Lower bounds from smaller clusters, for charges (−1, −1, +3, −1) of masses (10, 2, 1, 1)

Four point charges move in continuous three-dimensional space, with H = Σ pᵢ²/2mᵢ + Σᵢ<ⱼ qᵢqⱼ/rᵢⱼ and ħ = 1. Particles 1 to 4 have charges −1, −1, +3, −1 and masses 10, 2, 1, 1. E is the bottom of the spectrum, at zero total momentum. Labels such as 13 name groups of particles. Bound E by splitting H.

Bounds are rounded outwards (lower ones down, upper ones up). Gaps, and percentages of them, come from the printed numbers.

If H is split into pieces, E is at least the sum of their ground energies. An attraction −g/r with kinetic energy νk²/2, where the momentum k is conjugate to the separation, has the ground energy −g²/(2ν). An isolated pair has ν = 1/mᵢ + 1/mⱼ:
attracting pairs | g | ν | energy alone
13 | 3 | 1.1 | −45/11
23 | 3 | 1.5 | −3
34 | 3 | 2 | −2.25

Drop the repulsions (12, 14, 24) and divide each particle's kinetic energy equally among its attractions. Rounded down, the pairs get ν₁₃ = 13/30; ν₂₃ = 5/6; ν₃₄ = 4/3, so E ≥ −½[9/(13/30) + 9/(5/6) + 9/(4/3)] ≥ −19.160. Better, particle 3 gives 0.7 to 13 and 0.3 to 23. Then ν₁₃ = ν₂₃ = 0.8; ν₃₄ = 1, and E ≥ −½[2 × 9/0.8 + 9/1] = −15.750.

At zero total momentum p₁ can be eliminated, and any combination Σcₙpₙ with cⱼ − cᵢ = 1 (and c₁ = 0) is conjugate to the separation of i and j. A semidefinite program picks
k₁₃ = 0.403p₂ + p₃ + 0.385p₄, ν₁₃ = 0.883
k₂₃ = −0.635p₂ + 0.365p₃ + 0.022p₄, ν₂₃ = 1.13
k₃₄ = −0.018p₂ − 0.205p₃ + 0.795p₄, ν₃₄ = 1.53
To three decimals, Σνk² is 0.6p₂² + 1.098p₃² + 1.098p₄² + 0.199p₂·p₃ + 0.199p₂·p₄ + 0.199p₃·p₄, and twice the kinetic energy is 0.6p₂² + 1.1p₃² + 1.1p₄² + 0.2p₂·p₃ + 0.2p₂·p₄ + 0.2p₃·p₄. Unrounded, the latter minus the former is positive semidefinite. So E ≥ −½[9/0.883 + 9/1.13 + 9/1.53] ≥ −12.020.

A triple can also keep part of a repulsion. Each takes a positive part of the kinetic form, which fixes its three ν (rounded here, with their shares of the isolated values; the rest of each is spent in triples that lack that pair). Its energy is at least inf (hφ)/φ for its Hamiltonian h and any φ > 0 (Barta). Here log φ is a polynomial of 255 terms in compactified distances, and Bernstein expansions verify the infimum. With optimized shares:
123: potential −1.92/r₁₃ − 2.07/r₂₃ + 1/r₁₂, with ν₁₃ = 0.6902 (63%), ν₂₃ = 1.0059 (67%), ν₁₂ = 0.2882 (48%). Its pair 13 alone would have −2.671, and the triple is above −3.8777.
134: potential −1.08/r₁₃ − 1.5/r₃₄ + 1/r₁₄, with ν₁₃ = 0.3728 (34%), ν₃₄ = 0.8576 (43%), ν₁₄ = 0.3386 (31%). Its pair 13 alone would have −1.564, and the triple is above −1.8937.
234: potential −0.93/r₂₃ − 1.5/r₃₄ + 1/r₂₄, with ν₂₃ = 0.4062 (27%), ν₃₄ = 0.9080 (45%), ν₂₄ = 0.5991 (40%). Its pair 34 alone would have −1.239, and the triple is above −1.3609.
So E ≥ −3.8777 − 1.8937 − 1.3609 ≥ −7.133.

From above, 200 correlated Gaussians give E ≤ −6.930, in ball arithmetic. Relative to that energy:
pieces | E ≥ | gap | seconds
pairs, equal shares | −19.160 | 176% | –
pairs, tuned shares | −15.750 | 127% | –
pairs, mixed momenta | −12.020 | 73% | 0.02
triples | −7.133 | 2.9% | 69
Thus −7.133 ≤ E ≤ −6.930, from the row for triples. Triples close 96% of the gap that pairs leave.

The rest is uncertified. The triples' own trial energies add up to −7.110, so up to about 11% of their gap comes from bounding them, and the rest from the splitting. With the repulsions dropped, the best triples would give about −11.7. In the Gaussian state the repulsion is 1.63 (12), 0.969 (14) and 0.824 (24), or 67% of the pairs' gap of 5.090. Each triple's mean in that state exceeds its bound. The last column is the loss, relative to |E|, of the best splitting without that triple and its copies.
triple | mean | excess, over all copies | loss without it
123 | −3.8211 | 0.0566 | 30%
134 | −1.8237 | 0.0700 | 18%
234 | −1.2862 | 0.0747 | 14%

The relaxations' optimal ⟨1/r⟩, beside the Gaussian state's:
pairs | coupling | pairs' optimum | triples' optimum | Gaussians
12 | +1 | dropped | 1.6 | 1.63
13 | −3 | 3.40 | 2.8 | 2.81
14 | +1 | dropped | 0.99 | 0.969
23 | −3 | 2.65 | 1.9 | 1.91
24 | +1 | dropped | 0.78 | 0.824
34 | −3 | 1.96 | 1.2 | 1.05